Choosing moments to bound the energy of a nine-site piece of the triangular lattice in the Hubbard model

The sites, with one orbital each, lie on a triangular grid:

 1   2   3   4
   5   6   7
     8   9

The 16 nearest-neighbour bonds are 1–2–3–4, 5–6–7, 8–9, 1–5, 2–5, 2–6, 3–6, 3–7, 4–7, 5–8, 6–8, 6–9 and 7–9. The Hamiltonian is H = −t Σ hᵢⱼ + U Σ nᵢ↑nᵢ↓, where hᵢⱼ = Σσ (c†ᵢσ cⱼσ + h.c.) hops along a bond. Here t = 1 and U = 4, so energies are in units of t.

E₀ is the lowest energy of this finite lattice model with eight electrons. Which of 11 families of constraints raise a lower bound on it most cheaply?

Bounds are rounded outwards (lower ones down, upper ones up), and in the table of candidates, shares between 1.5% and 2% are rounded down. Unless stated otherwise, gaps and percentages come from the printed numbers.

The one-electron levels are −3.900, −1.879, −1.330, 0.179, 0.347, 1.114, 1.532, 1.937 and 2, so eight free electrons close a shell below a gap of 0.168, at a total of −13.86. With the interaction, the best determinant found, with Sᶻ = 1, gives E₀ ≤ −7.605, and a Lanczos vector of spin 0 over 15,876 determinants gives E₀ ≤ −8.797. Their difference, 1.192, serves as the correlation energy.

A ground state makes the matrix ⟨A†B⟩ positive semidefinite for A, B in any list of operators, and has ⟨A†(Σnᵢ − 8)⟩ = 0, so the least ⟨H⟩ under these conditions is a lower bound. The first list has 1, cᵢσ, nᵢ, nᵢ↑nᵢ↓, cᵢ↑cᵢ↓, the spins Sᵢ and their adjoints. Averaging over spin rotations and the symmetry (1↔4, 2↔3, 5↔7, 8↔9) leaves 146 unknown moments, and the bound is −13.831. No state has the optimal moments found. They make site 1 empty, single and double with probabilities p₀ = 0.000, p₁ = 1.000 and p₂ = 0.000, for which Cauchy–Schwarz limits √(⟨h₁₂⟩² + ⟨h₁₅⟩²) to √(8p₁)(√p₀ + √p₂) = 0.00, yet they have √(0.536² + 1.521²) = 1.61.

At site 8 the equations of motion are
  [c₈↑, H] = −c₅↑ − c₆↑ − c₉↑ + 4n₈↓c₈↑,
  [n₈↓c₈↑, H] = 4n₈↓c₈↑ − (n₈↓c₅↑ − S⁻₈c₅↓ + c†₅↓c₈↑c₈↓) − (n₈↓c₆↑ − S⁻₈c₆↓ + c†₆↓c₈↑c₈↓) − (n₈↓c₉↑ − S⁻₈c₉↓ + c†₉↓c₈↑c₈↓).
They suggest some of these 11 candidates, each taken together with adjoints, spin-rotated images and i ↔ j:
- Hubbard operators: nᵢ↓cᵢ↑ on the 9 sites
- bond hops: c†ᵢσ cⱼσ′ on the 16 bonds
- bond pairs: cᵢσ cⱼσ′ on the 16 bonds
- spin-dressed electrons: Sᶻᵢcⱼ↑ + S⁻ᵢcⱼ↓ on the 16 bonds
- charge-dressed electrons: nᵢcⱼ↑ on the 16 bonds
- spin-3/2 operators: S⁺ᵢcⱼ↓ on the 16 bonds
- distant spin dressings: Sᶻᵢcₖ↑ + S⁻ᵢcₖ↓ on the 15 pairs i, k two bonds apart
- distant charge dressings: nᵢcₖ↑ on the 15 pairs i, k two bonds apart
- two-site density matrices: ρ ⪰ 0 on the 16 bonds
- three-site density matrices: ρ ⪰ 0 on the 31 connected triples
- stationarity conditions: ⟨[H, A†B]⟩ = 0, true of any eigenstate, for A and B of the form cᵢ↑ or nᵢ↓cᵢ↑

Each round tries every candidate left. The table gives the share of the remaining gap that it closes, and in brackets the moments that it adds. Of those that close at least 2% and a third of the round's largest share, the best per added moment is kept. A row ends when its family is kept. We stop after six rounds. Figures for sets whose bounds aren't printed use unrounded values.

candidate | round 1 | round 2 | round 3 | round 4 | round 5 | round 6
Hubbard operators | 74% (56)
bond hops | 64% (384) | 6% (368) | 4% (307) | 1% (255) | 1% (207) | 0.2% (188)
bond pairs | 30% (201) | 0% (185) | 0% (160) | 0% (160) | 0% (135) | 0% (135)
spin-dressed electrons | 0% (362) | 57% (425)
charge-dressed electrons | 35% (346) | 12% (409) | 9% (683) | 6% (881)
spin-3/2 operators | 0% (313) | 0% (295) | 5% (134) | 0.1% (32) | 0.1% (32) | 0.1% (32)
distant spin dressings | 0% (327) | 21% (397) | 37% (696)
distant charge dressings | 1% (319) | 6% (389) | 3% (741) | 3% (879) | 13% (592)
two-site density matrices | 24% (25) | 0.3% (0) | 1% (0) | 0.2% (0) | 0% (0) | 0% (0)
three-site density matrices | 52% (1126) | 19% (1078) | 13% (887) | 2% (841) | 4% (683) | 2% (683)
stationarity conditions | 0% (68) | <0.1% (51) | 1.6% (51) | 0.3% (51) | 0.2% (51) | 0.1% (51)

round | added | moments | largest block | seconds for the kept set | E₀ ≥ | gap/correlation energy
1 | Hubbard operators | 202 | 10 | 0.09 | −10.085 | 108%
2 | spin-dressed electrons | 627 | 26 | 0.4 | −9.356 | 47%
3 | distant spin dressings | 1323 | 41 | 2.0 | −9.150 | 30%
4 | charge-dressed electrons | 2204 | 57 | 8.7 | −9.130 | 28%
5 | distant charge dressings | 2796 | 70 | 22 | −9.086 | 24%
6 | three-site density matrices | 3479 | 70 | 32 | −9.079 | 24%

The spin-dressed electrons work together with the Hubbard operators: they raise the bound by under 0.001 in round 1, but by 0.729 in round 2. Once the Hubbard operators are in, the gain from bond hops falls from 3.226 to 0.079. Leaving one family out of the final set multiplies its gap by 3.0 (Hubbard operators), 2.3 (spin-dressed electrons), 1.48 (distant spin dressings), 1.18 (charge-dressed electrons), 1.14 (distant charge dressings) and 1.02 (three-site density matrices).

Here are some uncertified moments of the optima found, beside the symmetry-averaged trial state's. Spin correlations are left out where the energy needn't fix them yet.

moment | round 1 | round 2 | round 6 | trial state
⟨n₁⟩ | 0.954 | 0.955 | 0.959 | 0.972
⟨n₂⟩ | 0.879 | 0.878 | 0.876 | 0.881
⟨n₅⟩ | 0.861 | 0.869 | 0.875 | 0.892
⟨n₆⟩ | 0.798 | 0.800 | 0.799 | 0.793
⟨n₈⟩ | 0.907 | 0.897 | 0.890 | 0.859
⟨n₁↑n₁↓⟩ | 0.057 | 0.068 | 0.072 | 0.075
⟨n₂↑n₂↓⟩ | 0.078 | 0.087 | 0.093 | 0.105
⟨n₅↑n₅↓⟩ | 0.070 | 0.083 | 0.088 | 0.096
⟨n₆↑n₆↓⟩ | 0.067 | 0.083 | 0.086 | 0.098
⟨n₈↑n₈↓⟩ | 0.067 | 0.077 | 0.084 | 0.087
⟨h₁₂⟩ | 0.886 | 0.725 | 0.714 | 0.532
⟨h₁₅⟩ | 0.921 | 0.937 | 0.926 | 0.995
⟨h₂₃⟩ | 0.820 | 0.866 | 0.876 | 0.978
⟨h₂₅⟩ | 0.767 | 0.725 | 0.725 | 0.716
⟨h₂₆⟩ | 0.648 | 0.743 | 0.727 | 0.837
⟨h₅₆⟩ | 0.597 | 0.502 | 0.481 | 0.398
⟨h₅₈⟩ | 0.833 | 0.888 | 0.855 | 0.818
⟨S₁·S₂⟩ | – | −0.187 | −0.170 | −0.063
⟨S₁·S₅⟩ | – | −0.304 | −0.287 | −0.318
⟨S₂·S₃⟩ | – | −0.192 | −0.158 | −0.198
⟨S₂·S₅⟩ | – | −0.077 | −0.072 | −0.086
⟨S₂·S₆⟩ | – | −0.112 | −0.085 | −0.109
⟨S₅·S₆⟩ | – | −0.063 | −0.035 | −0.010

With the multipliers checked in interval arithmetic, the families kept give −9.079 ≤ E₀ ≤ −8.797. For other values of U, here is the bracket with the first list and Hubbard operators, and the share of it that one more family closes.

U | −8 | −2 | 1 | 2 | 8 | 16
E₀ ≤ | −36.558 | −18.154 | −12.207 | −10.842 | −6.587 | −5.019
E₀ ≥ | −37.928 | −18.771 | −12.538 | −11.558 | −8.289 | −6.623
bond hops | 1% | 1% | 2% | 5% | 6% | 4%
bond pairs | 0% | 0% | 0% | 0% | 0% | 0%
spin-dressed electrons | 12% | 24% | 61% | 59% | 52% | 49%
charge-dressed electrons | 40% | 29% | 17% | 14% | 10% | 7%
spin-3/2 operators | 0% | 0% | 0% | 0% | 0% | 0%
distant spin dressings | 3% | 14% | 33% | 25% | 23% | 29%
distant charge dressings | 5% | 12% | 12% | 8% | 7% | 10%
two-site density matrices | 0.3% | 0% | <0.1% | <0.1% | 1% | 3%
three-site density matrices | 24% | 13% | 12% | 16% | 22% | 30%
stationarity conditions | 0.3% | <0.1% | <0.1% | <0.1% | <0.1% | 0.2%